Magnetization steps of spins 1/2 on a ring of 13 with third-neighbour bonds

All 13 sites have spin s = 1/2. H = Σ J Sᵢ·Sⱼ over 26 bonds:
J = 2 on 1–4, 1–11, 2–5, 2–12, 3–6, 3–13, 4–7, 5–8, 6–9, 7–10, 8–11, 9–12, 10–13
J = 1 on 1–2, 1–13, 2–3, 3–4, 4–5, 5–6, 6–7, 7–8, 8–9, 9–10, 10–11, 11–12, 12–13
Bound the lowest energy E(S) of each total spin. With M the total Sᶻ, which M are provably the ground state's in H − hM?

Bounds on E(S) are rounded outwards (lower ones down, upper ones up), and the largest ε is rounded up. Gaps, steps and percentages come from the printed numbers.

The polarized state has E(13/2) = 13×0.25 + 13×0.5 = 9.75. A magnon Σ uᵢS⁻ᵢ lowers this by ε if εuᵢ = Σⱼ J sⱼ(uᵢ − uⱼ). Here Σⱼ J sⱼ is 3 on every site, which leads to ε(ε⁶ − (39/2)ε⁵ + (611/4)ε⁴ − (2457/4)ε³ + (5343/4)ε² − (47645/32)ε + 42575/64)² = 0. The largest ε is just under 5.468 (2-fold). Magnons are bosons whose hard cores and SᶻSᶻ repulsion (J > 0) only raise the energy, so E(13/2 − k) ≥ 9.75 − 5.468k, and ε is the saturation field.

For S = 5/2, split H − 4M into solvable pieces and their symmetry images, whose minima add up to a lower bound. S(A) sums the spins on the sites A, and a ⊗ b → c gives the sizes of two spins and of their sum. M′ is a piece's own M:
  S₁·S₄ − M′ is least at 1/2 ⊗ 1/2 → 0: −0.75 − 1×0 = −0.75 [13 images]
  0.5 S(1,3)·S(4,13) − 0.5M′ is least at 1 ⊗ 1 → 0: 0.5×(−2) − 0.5×0 = −1 [13 images]
Bonds in several pieces get their full J: 2×0.5 = 1 on 1–2; 1 + 2×0.5 = 2 on 1–4 (and bonds equivalent by symmetry). The pieces' fields total 2×1 + 4×0.5 = 4 on every site. The sum is −13×0.75 − 13×1 = −22.75, so at M = S, E(S) ≥ −22.75 + 4S.

A moment bound minimizes ⟨H⟩ requiring only ⟨O†O⟩ ≥ 0 for spin polynomials O of a given degree (at degree 3, scalars and vectors on connected sites), and that S² acts as S(S+1) in the moments used. From degree 2 it also uses two facts about a sector's lowest state: ⟨[H, Sᵢ·Sⱼ×Sₖ]⟩ = 0, and ⟨[O, [H, O]]⟩ ≥ 0 for O = Σ c Sᵢ·Sⱼ. At S = 5/2 the sizes are 6 (<0.1 s), 111 (0.1 s) and 771 (1 s) moments. Certified bounds on E(S), with the pieces retuned for each S:
S | multiplets | magnons ≥ | pieces ≥ | degree 1 ≥ | degree 2 ≥ | degree 3 ≥ | trial ≤
11/2 | 12 | 4.282 | 3.750 | −9.026 | 4.260 | 4.282 | 4.283
9/2 | 65 | −1.186 | −2.250 | −13.653 | −1.026 | −0.810 | −0.576
7/2 | 208 | −6.654 | −8.125 | −17.438 | −5.453 | −5.147 | −4.708
5/2 | 429 | −12.122 | −12.750 | −20.383 | −8.935 | −8.563 | −8.076
3/2 | 572 | −17.590 | −16.250 | −22.486 | −11.312 | −10.936 | −10.601
1/2 | 429 | −23.058 | −16.250 | −23.748 | −12.544 | −12.245 | −12.123

Relative to the spectrum's width, about 9.75 + 12.123 = 21.873, the worst gaps to the trial energies are 50% for magnons (at S = 1/2), 26% for pieces (at S = 3/2), 61% for degree 1 (at S = 11/2), 3.9% for degree 2 (at S = 5/2) and 2.2% for degree 3 (at S = 5/2).

M = S is lowest wherever its trial energy − hS is below the lower bound − hS′ of every other spin S′. That proves these steps below saturation:
  M = 1/2 between h = 0 and −10.936 + 12.123 = 1.187
  M = 3/2 between h = −10.601 + 12.245 = 1.644 and −8.563 + 10.601 = 2.038
  M = 5/2 between h = −8.076 + 10.936 = 2.86 and −5.147 + 8.076 = 2.929
  M = 7/2 between h = −4.708 + 8.563 = 3.855 and −0.81 + 4.708 = 3.898
  M = 9/2 between h = −0.576 + 5.147 = 4.571 and 4.282 + 0.576 = 4.858
  M = 11/2 between h = 4.283 + 0.81 = 5.093 and 9.75 − 4.283 = 5.467
The widest of these, at 1/13 of the full M, spans 22% of the saturation field.